Closed walks for free fermions on an infinite decorated chain of five sites per cell

Each site has one fermion mode, and the number of particles is free. H is the sum of h over all shifts of the site numbers by multiples of 5. Enclose the ground-state energy per cell, e₀, for
  (a) h = (−c₁†c₂ + c₂†c₄ + c₂†c₅ − 2c₃†c₄ − 2c₃†c₇ − c₄†c₁₀ + h.c.)
  (b) h = (−2c₁†c₂ − c₂†c₄ − 3c₂†c₅ − c₃†c₄ − 2c₃†c₇ − c₄†c₁₀ + h.c.)
  (c) h = (−3c₁†c₂ − 2c₂†c₄ − 3c₂†c₅ − 2c₃†c₄ − 2c₃†c₇ − c₄†c₁₀ + h.c.)

Bounds, including intermediate ones, are rounded outwards (lower ones down, upper ones up). Percentages come from the rounded numbers as printed.

(a) Let T be the one-particle matrix, with traces per cell. Filling its negative levels gives e₀ = (tr T − S)/2, with S = tr |T|. S is bounded through the traces of powers of T, which are sums over closed walks. Here tr T = 0. Applied to each site's unit vector, T, T² and T³ give the nonzero amplitudes (with × marking repeats)
  site 1: {−1}, {−1 ×2, 1, 2}, {−7, −3, 1, 2}
  site 2: {−2, −1, 1 ×2}, {−2, −1, 3, 7}, {−20, −7, 3 ×2, 4, 12}
  site 3: {−2 ×2}, {−2 ×2, 2, 8}, {−20, −18, −2, 2 ×2, 4 ×2}
  site 4: {−2, −1, 1}, {−2, −1, 1, 3, 6}, {−18, −3 ×2, 3 ×2, 12}
  site 5: {−1, 1}, {−1 ×2, 1, 2}, {−3, −2, −1 ×2, 1, 2, 4}
Their squared norms add up to tr T² = 1 + 7 + 8 + 6 + 2 = 24, tr T⁴ = 7 + 63 + 76 + 51 + 7 = 204 and tr T⁶ = 63 + 627 + 768 + 504 + 36 = 1998. By Hölder's inequality, √((tr T²)³/tr T⁴) ≤ S ≤ √(n tr T²) for n sites. That is √(24³/204) ≤ S ≤ √(5·24), or 8.2319 ≤ S ≤ 10.9545.

By the rows' sums of absolute values, every level has a size x between 0 and 5. Sum over the levels a polynomial that is nonnegative there, and whose only odd power is x:
  (x − 2)²(5 − x)(x + 9) = −x⁴ + 57x² − 196x + 180, so S ≤ (−204 + 57·24 + 180·5)/196 = 516/49 ≤ 10.5307
  (x² − 4x + 3)²(x² + 8x + 19) = x⁶ − 23x⁴ + 235x² − 384x + 171, so S ≤ (1998 − 23·204 + 235·24 + 171·5)/384 = 1267/128 ≤ 9.8985
  x(x − 3)²(5 − x)(11x² + 121x + 384) = −11x⁶ + 518x⁴ − 9531x² + 17280x, so S ≥ (11·1998 − 518·204 + 9531·24)/17280 = 4835/576 ≥ 8.3940
Finally, e₀ = −S/2.

Hence −4.9493 ≤ e₀ ≤ −4.1970, a gap of 18% of the upper bound's depth below the spectrum's mean (at 0). A grid of wavevectors gives −4.606 (uncertified).

(b) Here tr T = 0. Applied to each site's unit vector, T, T² and T³ give the nonzero amplitudes
  site 1: {−2}, {2, 4 ×2, 6}, {−36, −10, −2 ×2}
  site 2: {−3, −2 ×2, −1}, {1 ×2, 5, 18}, {−59, −41, −36, −20, −5 ×2}
  site 3: {−2, −1}, {1, 2, 4, 5, 7}, {−41, −13, −3, −2 ×4}
  site 4: {−1 ×3}, {2 ×2, 3 ×2, 5}, {−20, −18, −13, −10, −5 ×2}
  site 5: {−3, −1}, {1, 3, 6, 7, 10}, {−59, −18, −3 ×3, −2 ×2}
So tr T² = 4 + 18 + 5 + 3 + 10 = 40, tr T⁴ = 72 + 351 + 95 + 51 + 195 = 764 and tr T⁶ = 1404 + 6908 + 1875 + 1043 + 3840 = 15070. By Hölder's inequality, √(40³/764) ≤ S ≤ √(5·40), or 9.1525 ≤ S ≤ 14.1422.

Now x ≤ 8:
  (2x − 5)²(8 − x)(x + 13) = −4x⁴ + 491x² − 2205x + 2600, so S ≤ (−4·764 + 491·40 + 2600·5)/2205 ≤ 13.4168
  (2x² − 10x + 5)²(2x² + 20x + 55) = 8x⁶ − 340x⁴ + 4650x² − 5000x + 1375, so S ≤ (8·15070 − 340·764 + 4650·40 + 1375·5)/5000 = 10.735
Finally, e₀ = −S/2.

Hence −5.3675 ≤ e₀ ≤ −4.5762, a gap of 17% of the upper bound's depth below the spectrum's mean (at 0). A grid of wavevectors gives −5.114.

(c) Here tr T = 0. Applied to each site's unit vector, T, T² and T³ give the nonzero amplitudes
  site 1: {−3}, {6 ×2, 9 ×2}, {−78, −21, −12, −6}
  site 2: {−3 ×2, −2 ×2}, {2, 4, 7, 26}, {−85, −78, −66, −62, −14 ×2}
  site 3: {−2 ×2}, {4 ×2, 6, 8 ×2}, {−66, −32, −12 ×2, −8 ×2, −4}
  site 4: {−2 ×2, −1}, {4, 6 ×2, 7, 9}, {−62, −32, −30, −21, −14 ×2}
  site 5: {−3, −1}, {2, 6, 8, 9, 10}, {−85, −30, −12, −6 ×3, −4}
So tr T² = 9 + 26 + 8 + 9 + 10 = 62, tr T⁴ = 234 + 745 + 196 + 218 + 285 = 1678 and tr T⁶ = 6705 + 21901 + 5812 + 6601 + 8393 = 49412. By Hölder's inequality, √(62³/1678) ≤ S ≤ √(5·62), or 11.9176 ≤ S ≤ 17.6069.

Now x ≤ 10:
  (x − 3)²(10 − x)(x + 16) = −x⁴ + 187x² − 1014x + 1440, so S ≤ (−1678 + 187·62 + 1440·5)/1014 = 8558/507 ≤ 16.8797
  (x² − 7x + 8)²(x² + 14x + 57) = x⁶ − 74x⁴ + 2201x² − 5488x + 3648, so S ≤ (49412 − 74·1678 + 2201·62 + 3648·5)/5488 ≤ 14.5667
  x(x − 5)²(10 − x)(2x² + 40x + 225) = −2x⁶ + 325x⁴ − 18125x² + 56250x, so S ≥ (2·49412 − 325·1678 + 18125·62)/56250 ≥ 12.0395
Finally, e₀ = −S/2.

Hence −7.2834 ≤ e₀ ≤ −6.0197, a gap of 21% of the upper bound's depth below the spectrum's mean (at 0). A grid of wavevectors gives −6.847.